Bounding H² instead of H: the XY model in a field on an open chain of three sites

Each site has a spin ½ with Pauli matrices X, Y, Z, and a string is a product of these. Enclose the lowest eigenvalue E₀ of
  (a) H = X₁X₂ + X₂X₃ + 3Y₁Y₂ + 3Y₂Y₃ − X₁ − X₂ − X₃
  (b) H = −3X₁X₂ − 3X₂X₃ + 3Y₁Y₂ + 3Y₂Y₃ − Z₁ − Z₂ − Z₃
  (c) H = X₁X₂ + X₂X₃ + 2Y₁Y₂ + 2Y₂Y₃ − X₁ − 2X₂ − X₃

Bounds are rounded outwards (lower ones down, upper ones up). Percentages come from the rounded numbers as printed.

(a) A sum Σ aP of mutually anticommuting strings squares to Σ a², so it is at least −√(Σ a²). Splitting the terms into such groups,
  3Y₁Y₂ + X₂X₃ ≥ −√(9 + 1) = −√10
  −X₃ + 3Y₂Y₃ ≥ −√(1 + 9) = −√10
  −X₁ − X₂ + X₁X₂ ≥ −3 (term by term)
and E₀ ≥ −3 − 2√10 ≥ −9.3246.

In H², only commuting pairs leave cross terms:
  2(X₁X₂)(X₂X₃) = 2X₁X₃
  2(X₁X₂)(3Y₁Y₂) = −6Z₁Z₂
  2(X₁X₂)(−X₁) = −2X₂
  2(X₁X₂)(−X₂) = −2X₁
  2(X₁X₂)(−X₃) = −2X₁X₂X₃
  2(X₂X₃)(3Y₂Y₃) = −6Z₂Z₃
  2(X₂X₃)(−X₁) = −2X₁X₂X₃
  2(X₂X₃)(−X₂) = −2X₃
  2(X₂X₃)(−X₃) = −2X₂
  2(3Y₁Y₂)(3Y₂Y₃) = 18Y₁Y₃
  2(3Y₁Y₂)(−X₃) = −6Y₁Y₂X₃
  2(3Y₂Y₃)(−X₁) = −6X₁Y₂Y₃
  2(−X₁)(−X₂) = 2X₁X₂
  2(−X₁)(−X₃) = 2X₁X₃
  2(−X₂)(−X₃) = 2X₂X₃
So H² = 23 + 4X₁X₃ − 6Z₁Z₂ − 4X₂ − 2X₁ − 4X₁X₂X₃ − 6Z₂Z₃ − 2X₃ + 18Y₁Y₃ − 6Y₁Y₂X₃ − 6X₁Y₂Y₃ + 2X₁X₂ + 2X₂X₃. Shifting H cancels X₂: (H − 2)² = 27 + 4X₁X₃ − 6Z₁Z₂ + 2X₁ − 4X₁X₂X₃ − 2X₁X₂ − 6Z₂Z₃ + 2X₃ − 2X₂X₃ + 18Y₁Y₃ − 6Y₁Y₂X₃ − 12Y₁Y₂ − 6X₁Y₂Y₃ − 12Y₂Y₃.

Grouping again,
  −6Z₁Z₂ + 4X₁X₃ − 12Y₂Y₃ ≤ √(36 + 16 + 144) = 14
  −12Y₁Y₂ − 6Z₂Z₃ ≤ √(144 + 36) = 6√5
  2X₃ + 18Y₁Y₃ − 6X₁Y₂Y₃ ≤ √(4 + 324 + 36) = 2√91
  −2X₂X₃ − 6Y₁Y₂X₃ ≤ √(4 + 36) = 2√10
  2X₁ − 2X₁X₂ − 4X₁X₂X₃ ≤ 8 (term by term)
Thus (H − 2)² ≤ 49 + 6√5 + 2√10 + 2√91 and E₀ ≥ −7.3713.

For an upper bound, take the state (unnormalized, with Z = 1 on ↑):
  |↑↑↑⟩ − 2|↑↑↓⟩ + 3|↑↓↑⟩ + 2|↑↓↓⟩ − 2|↓↑↑⟩ − 3|↓↑↓⟩ + 2|↓↓↑⟩ − |↓↓↓⟩ on sites 1, 2 and 3, with ⟨X₁⟩ = ⟨X₃⟩ = 4/9, ⟨X₂⟩ = −1/9, ⟨X₁X₂⟩ = ⟨X₂X₃⟩ = −4/9, ⟨Y₁Y₂⟩ = ⟨Y₂Y₃⟩ = −8/9
This gives ⟨H⟩ = −4/9 − 4/9 + 3·(−8/9) + 3·(−8/9) − 4/9 + 1/9 − 4/9 = −7.

Hence −7.3713 ≤ E₀ ≤ −7, a gap of 5.3% of the trial energy's depth below the spectrum's mean (at 0). Numerically (uncertified) E₀ ≈ −7.0000, so the lower bound has all of the slack.

(b) Grouping the terms,
  −3X₁X₂ − Z₂ + 3Y₂Y₃ ≥ −√(9 + 1 + 9) = −√19
  3Y₁Y₂ − 3X₂X₃ ≥ −√(9 + 9) = −3√2
  −Z₁ − Z₃ ≥ −2 (term by term)
and E₀ ≥ −2 − 3√2 − √19 ≥ −10.6016.

The cross terms are
  2(−3X₁X₂)(−3X₂X₃) = 18X₁X₃
  2(−3X₁X₂)(3Y₁Y₂) = 18Z₁Z₂
  2(−3X₁X₂)(−Z₃) = 6X₁X₂Z₃
  2(−3X₂X₃)(3Y₂Y₃) = 18Z₂Z₃
  2(−3X₂X₃)(−Z₁) = 6Z₁X₂X₃
  2(3Y₁Y₂)(3Y₂Y₃) = 18Y₁Y₃
  2(3Y₁Y₂)(−Z₃) = −6Y₁Y₂Z₃
  2(3Y₂Y₃)(−Z₁) = −6Z₁Y₂Y₃
  2(−Z₁)(−Z₂) = 2Z₁Z₂
  2(−Z₁)(−Z₃) = 2Z₁Z₃
  2(−Z₂)(−Z₃) = 2Z₂Z₃
So H² = 39 + 18X₁X₃ + 20Z₁Z₂ + 6X₁X₂Z₃ + 20Z₂Z₃ + 6Z₁X₂X₃ + 18Y₁Y₃ − 6Y₁Y₂Z₃ − 6Z₁Y₂Y₃ + 2Z₁Z₃.

Grouping again,
  20Z₁Z₂ + 18X₁X₃ + 6Z₁X₂X₃ ≤ √(400 + 324 + 36) = 2√190
  2Z₁Z₃ + 6X₁X₂Z₃ − 6Z₁Y₂Y₃ ≤ √(4 + 36 + 36) = 2√19
  20Z₂Z₃ − 6Y₁Y₂Z₃ + 18Y₁Y₃ ≤ √(400 + 36 + 324) = 2√190
Thus H² ≤ 39 + 2√19 + 4√190 and E₀ ≥ −10.1417.

For an upper bound, take the state:
  7|↑↑↑⟩ + 4|↑↓↓⟩ + 4|↓↓↑⟩ on sites 1, 2 and 3, with ⟨Z₁⟩ = ⟨Z₃⟩ = 49/81, ⟨Z₂⟩ = 17/81, ⟨X₁X₂⟩ = ⟨X₂X₃⟩ = 56/81, ⟨Y₁Y₂⟩ = ⟨Y₂Y₃⟩ = −56/81
This gives ⟨H⟩ = −3·(56/81) − 3·(56/81) + 3·(−56/81) + 3·(−56/81) − 49/81 − 17/81 − 49/81 = −787/81 ≤ −9.7160.

Hence −10.1417 ≤ E₀ ≤ −9.7160, a gap of 4.4% of the trial energy's depth below the spectrum's mean (at 0). Numerically E₀ ≈ −9.7178, so the lower bound has over 99% of the slack.

(c) Grouping the terms,
  −2X₂ + 2Y₁Y₂ ≥ −√(4 + 4) = −2√2
  −X₃ + 2Y₂Y₃ ≥ −√(1 + 4) = −√5
  −X₁ + X₁X₂ + X₂X₃ ≥ −3 (term by term)
and E₀ ≥ −3 − 2√2 − √5 ≥ −8.0645.

The cross terms are
  2(X₁X₂)(X₂X₃) = 2X₁X₃
  2(X₁X₂)(2Y₁Y₂) = −4Z₁Z₂
  2(X₁X₂)(−X₁) = −2X₂
  2(X₁X₂)(−2X₂) = −4X₁
  2(X₁X₂)(−X₃) = −2X₁X₂X₃
  2(X₂X₃)(2Y₂Y₃) = −4Z₂Z₃
  2(X₂X₃)(−X₁) = −2X₁X₂X₃
  2(X₂X₃)(−2X₂) = −4X₃
  2(X₂X₃)(−X₃) = −2X₂
  2(2Y₁Y₂)(2Y₂Y₃) = 8Y₁Y₃
  2(2Y₁Y₂)(−X₃) = −4Y₁Y₂X₃
  2(2Y₂Y₃)(−X₁) = −4X₁Y₂Y₃
  2(−X₁)(−2X₂) = 4X₁X₂
  2(−X₁)(−X₃) = 2X₁X₃
  2(−2X₂)(−X₃) = 4X₂X₃
So H² = 16 + 4X₁X₃ − 4Z₁Z₂ − 4X₂ − 4X₁ − 4X₁X₂X₃ − 4Z₂Z₃ − 4X₃ + 8Y₁Y₃ − 4Y₁Y₂X₃ − 4X₁Y₂Y₃ + 4X₁X₂ + 4X₂X₃. Shifting H cancels X₁, X₃, X₁X₂ and X₂X₃: (H − 2)² = 20 + 4X₁X₃ − 4Z₁Z₂ + 4X₂ − 4X₁X₂X₃ − 4Z₂Z₃ + 8Y₁Y₃ − 4Y₁Y₂X₃ − 8Y₁Y₂ − 4X₁Y₂Y₃ − 8Y₂Y₃.

Grouping again,
  4X₂ − 4Z₁Z₂ − 8Y₂Y₃ ≤ √(16 + 16 + 64) = 4√6
  −8Y₁Y₂ + 4X₁X₃ − 4X₁Y₂Y₃ ≤ √(64 + 16 + 16) = 4√6
  −4Y₁Y₂X₃ + 8Y₁Y₃ ≤ √(16 + 64) = 4√5
  −4X₁X₂X₃ − 4Z₂Z₃ ≤ 8 (term by term)
Thus (H − 2)² ≤ 28 + 4√5 + 8√6 and E₀ ≥ −5.5194.

For an upper bound, take the state:
  3|↑↑↑⟩ − 4|↑↑↓⟩ + 7|↑↓↑⟩ + 4|↑↓↓⟩ − 4|↓↑↑⟩ − 7|↓↑↓⟩ + 4|↓↓↑⟩ − 3|↓↓↓⟩ on sites 1, 2 and 3, with ⟨X₁⟩ = ⟨X₃⟩ = 16/45, ⟨X₂⟩ = 1/9, ⟨X₁X₂⟩ = ⟨X₂X₃⟩ = −16/45, ⟨Y₁Y₂⟩ = ⟨Y₂Y₃⟩ = −8/9
This gives ⟨H⟩ = −16/45 − 16/45 + 2·(−8/9) + 2·(−8/9) − 16/45 − 2·(1/9) − 16/45 = −26/5 = −5.2.

Hence −5.5194 ≤ E₀ ≤ −5.2, a gap of 6.1% of the trial energy's depth below the spectrum's mean (at 0). Numerically E₀ ≈ −5.2078, so the lower bound has 98% of the slack.